Barta's bound for the Heisenberg model on a 20-site fragment of the honeycomb lattice

For 20 spins 1/2, H = Σ Sᵢ·Sⱼ over 23 bonds: 1–2, 1–5, 2–6, 3–7, 4–5, 5–8, 6–7, 6–9, 7–10, 8–9, 8–11, 9–12, 10–13, 11–14, 12–13, 12–15, 13–16, 14–15, 14–18, 15–19, 16–17, 16–20, 19–20. Bound the lowest energy E with total Sᶻ = 0, and the step from E to the lowest energy with Sᶻ = 1.

Bounds are rounded outwards (lower ones down, upper ones up) unless marked “about”. Errors and the step's range come from the printed bounds.

Rotating the sublattice {1,3,4,6,8,10,12,14,16,19} by π about z (Marshall) makes every exchange element −1/2, so E ≥ min Hψ/ψ for any ψ > 0 on the 184,756 configurations with 10 spins down. By Lieb–Mattis the ground state has spin (10 − 10)/2 = 0, so E is its energy. If a counts antiparallel bonds, ψ = 1 has Hψ/ψ = 5.75 − a. As a is at most 23 and averages 23×2×10×10/(20×19) = 230/19, −17.25 ≤ E ≤ −6.355.

Take ψ = tᵃ with t = 1.36. Exchanging an antiparallel bond's spins adds −½t^(the change in a) to the diagonal energy. The worst configuration at each a:
a | configurations | down spins of the worst | Hψ/ψ
23 | 2 | {1,3,4,6,8,10,12,14,16,19} | −5.75 − ½(6t⁻² + 8t⁻³ + 9t⁻⁴) ≥ −10.278
21 | 24 | {2,3,4,6,8,10,12,14,16,19} | −4.75 − ½(t² + 1 + 7t⁻² + 6t⁻³ + 6t⁻⁴) ≥ −10.137
20 | 88 | {2,3,5,9,10,11,12,16,18,19} | −4.25 − ½(4 + 4t⁻¹ + 6t⁻² + 4t⁻³ + 2t⁻⁴) ≥ −10.430
19 | 382 | {1,3,4,6,8,9,10,14,16,19} | −3.75 − ½(t⁴ + 4t⁻¹ + 10t⁻² + 4t⁻³) ≥ −10.430
18 | 1236 | {1,4,6,7,8,13,14,15,16,19} | −3.25 − ½(t² + 6 + 5t⁻¹ + 3t⁻² + 2t⁻³ + t⁻⁴) ≥ −10.368
17 | 3564 | {1,3,4,6,9,11,13,14,16,19} | −2.75 − ½(2t + 9 + 4t⁻¹ + 2t⁻²) ≥ −10.622
16 | 7860 | {2,3,5,6,8,13,15,16,18,19} | −2.25 − ½(2t + 12 + 2t⁻¹) ≥ −10.346
15 | 15,140 | {1,4,6,7,8,10,14,15,17,19} | −1.75 − ½(t⁴ + t³ + 3t² + 2 + 2t⁻¹ + 3t⁻² + 2t⁻³ + t⁻⁴) ≥ −10.583
14 | 22,972 | {2,3,5,8,10,11,13,16,18,19} | −1.25 − ½(2t⁴ + 4t + 4 + 2t⁻¹ + 2t⁻²) ≥ −10.667
13 | 28,908 | {2,4,6,7,11,13,14,15,16,19} | −0.75 − ½(t⁴ + t³ + 4t² + 4 + 3t⁻¹) ≥ −10.521
12 | 30,696 | {1,4,6,7,10,11,14,15,17,19} | −0.25 − ½(t⁴ + 2t³ + 5t² + 1 + 2t⁻¹ + t⁻²) ≥ −10.606
11 | 27,852 | {1,2,3,4,11…16} | 0.25 − ½(t⁴ + 4t³ + 2t² + 2t + 2) ≥ −10.702
10 | 21,204 | {2,4,6,7,10,11,14,15,17,19} | 0.75 − ½(2t⁴ + 2t³ + 6t²) ≥ −10.736
9 | 13,780 | {1,2,3,11…17} | 1.25 − ½(t⁴ + 6t³ + 2t²) ≥ −9.857
8 | 7156 | {3,4,6,7,9,12,14,15,17,18} | 1.75 − ½(2t⁴ + 4t³ + 2t²) ≥ −8.552
7 | 2762 | {1,3,4,5,7,10,12,13,15,19} | 2.25 − ½(5t⁴ + 2t²) ≥ −8.153
6 | 860 | {3,4,5,7,8,10,11,13,16,17} | 2.75 − ½(3t⁴ + 3t³) ≥ −6.155
5 | 244 | {2,3,6…13} | 3.25 − ½(3t⁴ + t³ + t²) ≥ −4.065
4 | 20 | {2,3,6,7,9,10,12,13,16,17} | 3.75 − ½(2t⁴ + t³ + t²) ≥ −1.854
3 | 6 | {1,2,4,5,6,8,9,11,14,18} | 4.25 − ½(3t⁴) ≥ −0.882
So E ≥ −10.736. Raising t worsens the row a = 10, and lowering it a = 17. Numerically, those values of a hold 0.073% and 17% of the true state's weight.

For comparison, H is the sum of the stars of 1, 2 and 3 bonds around {1,3,4,6,8,10,12,14,16,19}, with the minima −(1 + 2)/4, −(2 + 2)/4 and −(3 + 2)/4, so E ≥ −2×0.75 − 3×1 − 5×1.25 = −10.75.

The eigenvector certifies −9.25267 ≤ E ≤ −9.25266. Barta's and Rayleigh's bounds, each optimized, with parameters counted after symmetry and errors relative to that upper end:
  tᵃ (1 parameter, 0.3 s): −10.626 (15%) and −8.777 (5.1%)
  a factor per bond (12 parameters, 0.6 s): −10.132 (9.5%) and −8.967 (3.1%)
  + pairs at distance 2 (30 parameters, 1 s): −10.026 (8.4%) and −9.058 (2.1%)
  + all pairs (90 parameters, 16 s): −9.653 (4.3%) and −9.174 (0.85%)
Rayleigh's best t is about 1.551, and at its unrounded value Barta's bound is about −16.0.

With 9 spins down, such functions give [−9.555, −9.006]. So by them alone the singlet–triplet gap lies between −9.555 + 9.174 = −0.381 and −9.006 + 9.653 = 0.647, which doesn't even show its sign. That sector's eigenvector certifies [−9.07731, −9.07730], and the two eigenvectors narrow the difference to [0.17535, 0.17537].